Frustrating spins 1/2 and 1 on a three-bladed propeller of triangles

Site 1 has spin s = 1; sites 2…7 have spin s = 1/2. H = Σ J Sᵢ·Sⱼ over 9 bonds:
J = 2 on 2–3
J = 1 on 1–2, 1–4, 1–5, 1–6, 1–7
J = x on 1–3, 4–5, 6–7
As x rises from 0, bound the first point x* at which the ground state's total spin changes.

Bounds are rounded outwards (lower ones down, upper ones up), and the intercepts and slopes of the states' lines are rounded up. Percentages come from the printed bounds.

Write H = A + xB. For x ≤ 0, Lieb–Mattis applies to the sublattices {1,3} and {2,4,5,6,7}, of spins 1 + 1/2 = 3/2 and 5×1/2 = 5/2, so S = 1. Let E be the lowest energy with S = 1, and F that of the other 4 sectors. Certified diagonalization (<0.1 s) gives, at x = 0:
S | multiplets | energy ≥ | slope ⟨B⟩ ≤
0 | 9 | −3.687 | −0.184
1 | 19 | −4.671 | 0.796
2 | 15 | −3.253 | 0.658
3 | 6 | −0.649 | 0.850
4 | 1 | 2.999 | 1.001

Split B into solvable pieces:
  S₁·S₃ ≥ −(1/2)×(1 + 1) = −1
  S₄·S₅ ≥ −(1/2)×(1/2 + 1) = −0.75; likewise S₆·S₇
So B ≥ −1 − 2×0.75 = −2.5. By Weyl, F ≥ −3.687 − 2.5x while E's state at x = 0 gives E ≤ −4.67 + 0.796x, so x* ≥ 0.983/3.296 ≥ 0.298.

E and F are concave, so they lie above their chords and below their states' lines ⟨A⟩ + x⟨B⟩. The spin holds while one of E's lines is under F's chords, and has changed once one of F's lines is under E's chords. A coarse scan first finds the spin changed at x = 1.5, so start there.
x = 1.5: E ≥ −3.891 with line −0.81 − 2.053x, and F ≥ −4.319 (S = 0) with line −3.144 − 0.783x.
  −4.67 + 0.796x minus F's chord is −0.983 at 0 and 0.843 at 1.5, so x* ≥ 1.5×0.983/1.826 ≥ 0.80.
  −3.144 − 0.783x minus E's chord is 1.527 at 0 and −0.4275 at 1.5, so x* ≤ 1.5×1.527/1.9545 ≤ 1.18.
x = 1: E ≥ −4.001 with line −4.499 + 0.501x, and F ≥ −4.001 (S = 0) with line −3.499 − 0.5x.
  −4.499 + 0.501x minus F's chord is −0.812 at 0 and 0.003 at 1, so x* ≥ 1×0.812/0.815 ≥ 0.9963.
  −3.499 − 0.5x minus E's chord is 0.002 at 1 and −0.358 at 1.5, so x* ≤ 1 + 0.5×0.002/0.36 ≤ 1.0028.
x = 0.998: E ≥ −4.0011 with line −4.5008 + 0.5009x, and F ≥ −3.9991 (S = 0) with line −3.5009 − 0.499x.
  [0, 0.998] is safe: at worst, at 0.998, −4.0009 < −3.9991.
  −4.5008 + 0.5009x minus F's chord is −0.0018018 at 0.998 and 0.0011 at 1, so x* ≥ 0.998 + 0.002×0.0018018/0.0029018 ≥ 0.9992.
  −3.5009 − 0.499x minus E's chord is 0.0011 at 1 and −0.3584 at 1.5, so x* ≤ 1 + 0.5×0.0011/0.3595 ≤ 1.0016.

So 0.9992 ≤ x* ≤ 1.0016. The width is 0.24% of the lower end, and Weyl's bound reached 30% of that end. To first order in x, S = 0 would cross at (−3.687 + 4.671)/(0.796 + 0.184) ≈ 1.00. Classical spins start to cant near 0.500. Further diagonalization finds a ground state with S = 0 at x = 1.01, 1.5, 2, 3, 5 and 10.